Hydrogen at the focus of a hard half spheroid

Let r₁ and r₂ be the distances from z = −2 and z = 2 on the axis. An electron is kept to r₁ + r₂ < 6 and z > 0, with ψ = 0 on the boundary and H = −½∇² − 1/r₂, in atomic units. Enclose E, the lowest level with L_z = 2, in the 3D continuum.

Bounds are rounded outwards (lower ones down, upper ones up), as are the least and greatest ratios before they are added. Gaps come from the printed numbers.

Removing the wall gives E ≥ −1/18. The ball of radius 1 about the nucleus fits inside, so a local-energy bound in it gives E ≤ 14.97. The ball of radius 3 contains the cavity, so a local-energy bound in it gives E ≥ 1.29280.

With ξ, η = (r₁ ± r₂)/4 and ψ = (x + iy)² f(ξ)g(η), 2r₁r₂(H − ε)ψ/ψ = α(ξ) + β(η), where
  αf = (1 − ξ²)f″ − 6ξf′ − (8εξ² + 4ξ)f,
  βg = (η² − 1)g″ + 6ηg′ + (8εη² − 4η)g.
For positive f and g that vanish at the wall, min α + min β ≥ 0 proves E ≥ ε, and max α + max β ≤ 0 proves E ≤ ε, since (H − ε)ψ/ψ then has one sign (Barta). Put ξ = 1 + ½t in f and η = 1 − t in g, with derivatives in t from now on. When a quotient's numerator and denominator are expanded in t^j(1 − t)^(n − j), it is a weighted mean of the ratios of their coefficients.

At ε = 3.3:
  αf = −(4t + t²)f″ − (12 + 6t)f′ − (30.4 + 28.4t + 6.6t²)f, and a finite α needs f″(1) = −(18/5)f′(1),
  f = (1 − t)(33 − 23t − 7t² + 9t³ − 2t⁴) = 33 − 56t + 16t² + 16t³ − 11t⁴ + 2t⁵,
  α = (−331.2 + 258t − 39.8t² + 61t³ − 48.6t⁴ − 2.6t⁵ + 13.2t⁶)/(33 − 23t − 7t² + 9t³ − 2t⁴),
  with ratios −331.2/33 ≈ −10.036, −1729.2/175 ≈ −9.881, −3717.8/373 ≈ −9.967, −4142.2/411 ≈ −10.078, −2492.4/248 ≈ −10.050, −773.2/78 ≈ −9.913, −90/10 ≈ −9.000.
  βg = −(2t − t²)g″ − (6 − 6t)g′ + (22.4 − 48.8t + 26.4t²)g, and a finite β needs g″(1) = 0,
  g = (1 − t)(2 + 6t + 3t² − 4t³) = 2 + 4t − 3t² − 7t³ + 4t⁴,
  β = (20.8 + 84.8t + 43.2t² − 221.6t³ + 274.4t⁴ − 105.6t⁵)/(2 + 6t + 3t² − 4t³),
  with ratios 20.8/2 ≈ 10.400, 188.8/16 ≈ 11.800, 590.4/47 ≈ 12.562, 624.8/61 ≈ 10.243, 404/35 ≈ 11.543, 96/7 ≈ 13.714.
Since −10.08 + 10.24 > 0, E ≥ 3.3.

At ε = 3.6:
  αf = −(4t + t²)f″ − (12 + 6t)f′ − (32.8 + 30.8t + 7.2t²)f,
  f = (1 − t)(15 − 7t − 8t² + 6t³ − t⁴) = 15 − 22t − t² + 14t³ − 7t⁴ + t⁵,
  α = (−228 + 195.6t − 28t² + 38t³ − 44.4t⁴ − 12.4t⁵ + 7.2t⁶)/(15 − 7t − 8t² + 6t³ − t⁴),
  with ratios −228/15 ≈ −15.200, −1172.4/83 ≈ −14.125, −2470/182 ≈ −13.571, −2678/204 ≈ −13.127, −1562.4/124 ≈ −12.600, −489.2/39 ≈ −12.544, −72/5 ≈ −14.400.
  βg = −(2t − t²)g″ − (6 − 6t)g′ + (24.8 − 53.6t + 28.8t²)g,
  g = (1 − t)(2 + 7t + 4t² − 2t³ − 6t⁴ + 3t⁵) = 2 + 5t − 3t² − 6t³ − 4t⁴ + 9t⁵ − 3t⁶,
  β = (19.6 + 114.4t − 32.4t² + 171.6t³ − 466.4t⁴ + 536.4t⁵ − 333.6t⁶ + 86.4t⁷)/(2 + 7t + 4t² − 2t³ − 6t⁴ + 3t⁵),
  with ratios 19.6/2 ≈ 9.800, 251.6/21 ≈ 11.981, 1065.6/88 ≈ 12.109, 2411.6/193 ≈ 12.495, 2870/236 ≈ 12.161, 1970.4/160 ≈ 12.315, 688/56 ≈ 12.286, 96/8 ≈ 12.000.
Since −12.54 + 12.50 < 0, E ≤ 3.6.

Polynomials fitted to flatten α and β do better, and are checked exactly. Numerical solutions guide the fits and each ε. The ranges are taken at ε ≈ E, and gaps are relative to the rise 3.52 above the free level. Degree 2 gave no enclosure.
degree | range of α | range of β | lower | upper | relative gap | seconds
3 | 4.5 | 5.2 | 3.1 | 5.1 | 0.57 | 0.2
4 | 1.1 | 1.8 | 3.35 | 3.68 | 0.094 | 0.1
6 | 0.011 | 0.031 | 3.4638 | 3.4682 | 0.0013 | 0.1
8 | 6.7e-5 | 0.0015 | 3.46591 | 3.46608 | 4.8e-5 | 0.1
11 | 3.9e-9 | 6.6e-6 | 3.46599382 | 3.46599451 | 2.0e-7 | 0.2
15 | 3.3e-14 | 1.9e-8 | 3.4659941599 | 3.4659941620 | 6.0e-10 | 0.2
α and β approach the separation constants −11.95 and 11.95 (uncertified).

Varying the wall's ξ:
wall's ξ | lower | upper
1.35 | 5.287383 | 5.287384
1.5 | 3.465994 | 3.465995
1.7 | 2.240623 | 2.240624
1.9 | 1.570162 | 1.570163